An off-centre donor in a parabolic wire

The confinement has ω_x = 1 and ω_y = 1. In effective atomic units and without spin, H = ½p² + ½(x − 2)² + ½y² − 1/r. Enclose E, the lowest level with even parity under y → −y and odd parity under z → −z, in the 3D continuum.

Bounds, including intermediate ones, are rounded outwards (lower ones down, upper ones up). Gaps and percentages come from the printed numbers.

Expanded, H = H₀ − 1/r with H₀ = ½p² + ½ρ² − 2x + 2, where ρ² = x² + y². Its normal modes have Ω = 1 along x; Ω = 1 along y, and motion along z is free. So its spectrum in the sector starts at E₀ = 1.

Dropping the harmonic terms leaves the Coulomb level n = 2, so E ≥ −1/8. Giving 0.215p² to the attraction puts its level n = 2 at −0.125/0.43. Then H₀ − 0.215p² starts at 1·√0.57 ≥ 0.7549. Together, E ≥ 0.4642. From above, the trial function r e^(−λr) with nℓ, abs(m) = 2p, 0 has ⟨H⟩ = 0.5λ² − 0.5λ + 2 + 1.5/λ², and λ = 1.5 gives E ≤ 3.0417.

To prove E ≥ ε, show that H − ε has no negative eigenvalue. For a share t of the kinetic energy, write H − ε = [t(p² + λ²)/2 − 1/r] + W. The bracket is diagonal in the Sturmians, which are Coulomb functions with the common exponent λ and ⟨1/r⟩ = 1. Its entries are tλn − 1, with n = radial nodes + ℓ + 1, so only the first few are negative. If W ≥ 0, then W ≥ WP(PWP)⁻¹PW for any projector P (Aronszajn), and with P on a few Sturmians that leaves a finite matrix. For one function φ, with w = ⟨s, Wφ⟩ on each Sturmian s, the determinant changes sign, so that one negative eigenvalue is lifted, if ⟨φ, Wφ⟩ + Σw²/(tλn − 1) < 0. Sturmians left out of a table have w = 0.

Take t = 0.27, λ = 1.5 and ε = 0.55. Then H₀ − 0.135p² starts at 1·√0.73 ≥ 0.85440. That is at least ε + tλ²/2 = 0.85375, so W ≥ 0. For the single Sturmian φ with nℓ, abs(m) = 2p, 0,
  Wφ = [2.19/r + 0.325 + ½ρ² − 2x]φ.
The table has each operator's element between s and φ at λ = 1. By scaling, w is their sum with the weights 0.325/1.5 ≈ 0.21667, 0.5/1.5³ ≈ 0.14815 and −2/1.5² ≈ −0.88889, plus 2.19 for s = φ.
s (nℓ, abs(m)) | overlap | ρ² | x | w | tλn − 1 | w²/(tλn − 1)
2p, 0 | 2 | 6 | 0 | 3.512 | −0.19 | −64.92
3p, 0 | −1 | −9 | 0 | −1.550 | 0.215 | 11.17
3d, 1 | 0 | 0 | −3 | 2.667 | 0.215 | 33.08
4p, 0 | 0 | 9√10/5 | 0 | 0.8433 | 0.62 | 1.147
4d, 1 | 0 | 0 | √6/2 | −1.089 | 0.62 | 1.913
4f, 0 | 0 | −12√10/5 | 0 | −1.124 | 0.62 | 2.038
5p, 0 | 0 | −3√5/5 | 0 | −0.1988 | 1.025 | 0.03856
5f, 0 | 0 | 6√5/5 | 0 | 0.3975 | 1.025 | 0.1542
The last column and ⟨φ, Wφ⟩ = 3.512 add up to −12 < 0. That lifts the bracket's only negative entry, so E ≥ 0.55.

Now P takes all Sturmians with n ≤ N. The upper bound is Rayleigh–Ritz's in the same shells, with its own λ, and both are checked in interval arithmetic.
N | functions | λ | t | lower | upper | gap/binding | seconds, given λ
2 | 1 | 1.5 | 0.27 | 0.55 | 3.1 | 13 | 0.04
3 | 3 | 1.7 | 0.18 | 0.64 | 1.68 | 5.5 | 0.03
4 | 7 | 1.5 | 0.19 | 0.68 | 1.22 | 2.8 | 0.02
6 | 22 | 1.5 | 0.17 | 0.719 | 0.97 | 1.3 | 0.03
8 | 50 | 2 | 0.098 | 0.752 | 0.870 | 0.62 | 0.03
11 | 125 | 2.5 | 0.061 | 0.777 | 0.828 | 0.27 | 0.1
15 | 308 | 2.5 | 0.055 | 0.795 | 0.8127 | 0.093 | 0.5
18 | 525 | 2.5 | 0.054 | 0.8030 | 0.8100 | 0.037 | 1
The binding energy obeys 0.1900 ≤ E₀ − E ≤ 0.1970, and relative gaps use its lower end. The earlier lower bounds fall short of the best upper one by 492% (free atom), 182% (shared kinetic energy) and 137% (one-function projection).

Keeping only the lowest angular momenta, at N = 15 and the same λ, with t searched afresh:
max ℓ | its weight in ψ at N = 18 (uncertified) | lower | upper
1 | 0.2722 | 0.48 | 3.0
2 | 0.3026 | 0.59 | 1.59
3 | 0.1378 | 0.67 | 1.15
4 | 0.1255 | 0.70 | 1.01
5 | 0.0625 | 0.726 | 0.93

The best Ritz function's moments (uncertified), with the first trial's in brackets, are ⟨1/r⟩ ≈ 0.284 (0.750), ⟨x²⟩ ≈ 4.29 (0.667), ⟨y²⟩ ≈ 0.496 (0.667), ⟨z²⟩ ≈ 13.0 (2.00) and ⟨x⟩ ≈ 1.95 (0).

Other levels, bounded the same way:
sector | level | lower | upper | level − E ≥ | ≤
even in y, even in z | 1 | 0.58963 | 0.59001 | −0.22037 | −0.21299
odd in y, even in z | 1 | 1.6493 | 1.6511 | 0.8393 | 0.8481

Varying the offset, which leaves E₀ the same:
offset | binding at least | at most
0.2 | 0.2950 | 0.2972
1.2 | 0.2394 | 0.2456
2 | 0.1900 | 0.1970